The mixture A₆B₄ in a three-dimensional trap, with Gaussian forces

Six bosons A of mass 6 and four bosons B of mass 1 move in ℝ³, each with p²/2m + ½mx² (ħ = ω = 1). A pair at distance r has V = −0.2 exp(−r²/2.25) for AA, V = −0.4 exp(−r²/2.25) for AB and V = −0.4 exp(−r²/2.25) for BB. E is the ground-state energy.

Bounds, including those on the pairs' levels, are rounded outwards (lower ones down, upper ones up). The gap and percentages come from the printed numbers.

The total mass is 36 + 4 = 40. Post's identity makes H − 3/2 a sum of pair terms ½wp² + ½kr² + V, with k = mm′/40 and w = (m + m′)²/(40mm′). Bazley's projection certifies their levels.
pair | number | k | w | √(wk) | first order | level ≥
AA | 15 | 9/10 | 1/10 | 0.3000 | 0.4500 − 0.1626 | 0.2863
AB | 24 | 3/20 | 49/240 | 0.1750 | 0.2625 − 0.2138 | 0.0272
BB | 6 | 1/40 | 1/10 | 0.05000 | 0.0750 − 0.1541 | −0.1472
So E ≥ 1.5 + 15 × 0.2863 + 24 × 0.0272 − 6 × 0.1472 = 5.5641.

The internal kinetic energy of A₆ and B₄ can be reshared, since any normalized mix of pᵢ − P/N, pⱼ − P′/N′ and two species' relative momentum is conjugate to r, with P and P′ their total momenta. A share s from N bosons of total mass M gives like pairs w = 4s/M, and n unlike pairs √w = Σ√(s(N − 1)²/Mn) + √((M + M′)²/40MM′n). A gives 0.83 (was 9/10) to AA and 0.17 (was 1/10) to AB; B gives 0.78 (was 9/10) to AB and 0.22 (was 1/10) to BB (0.24 s to optimize).
pair | w, rounded down | √(wk) | first order | level ≥
AA | 0.83 × 1/9 ≥ 0.092222 | 0.288097 | 0.4321 − 0.1638 | 0.2672
AB | [√(0.17 × 25/864) + √(0.78 × 3/32) + √(5/432)]² ≥ 0.20082 | 0.17356 | 0.2603 − 0.2147 | 0.0241
BB | 0.22 × 1 ≥ 0.22000 | 0.07416 | 0.1112 − 0.1133 | −0.0534
Now E ≥ 1.5 + 15 × 0.2672 + 24 × 0.0241 − 6 × 0.0534 = 5.7660.

From above take exp(−½Σar²), with a = 0.97 for AA, 0.22 for AB and 0.065 for BB. A pair has ⟨r²⟩ = (3/2)R and ⟨exp(−r²/2.25)⟩ = (1 + R/2.25)^(−3/2), where R is its resistance in a network of conductances a. Modes within A have stiffness 6 × 0.97 + 4 × 0.22 = 6.7 and within B have stiffness 6 × 0.22 + 4 × 0.065 = 1.58. Energies are rounded up.
pair | R | (3/4)a(1/m + 1/m′) | (3/4)kR | ⟨V⟩ | all such pairs
AA | 2/6.7 ≈ 0.298507 | 0.242500 | 0.201493 | −0.165910 | 4.171245
AB | (5/6)/6.7 + (3/4)/1.58 + 1/5.280 ≈ 0.78846 | 0.192500 | 0.088702 | −0.254890 | 0.631488
BB | 2/1.58 ≈ 1.26582 | 0.097500 | 0.023735 | −0.204782 | −0.501282
With the centre of mass, E ≤ 5.8015.

So 5.7660 ≤ E ≤ 5.8015. The gap 0.0355 is 0.36% of the trial state's Σ|⟨V⟩| = 9.83, and resharing closed 85% of Post's. Gaussians of the unrounded widths overshoot the reshared levels by totals of 0.0014 for AA, 0.0177 for AB and 0.0162 for BB, leaving 0.0002 for the trial state's extra kinetic energy and rounding. Without the trap this state has internal energy −0.992 or less, so some of the atoms bind by themselves.

Changing only AB gives:
V for AB | A's share to AB | Post | reshared | upper
0.4 exp(−r²/2.25) | 0.035 | 15.684 | 16.333 | 16.481
−0.2 exp(−r²/2.25) | 0.13 | 8.506 | 8.749 | 8.779
−0.8 exp(−r²/2.25) | 0.25 | −0.844 | −0.590 | −0.546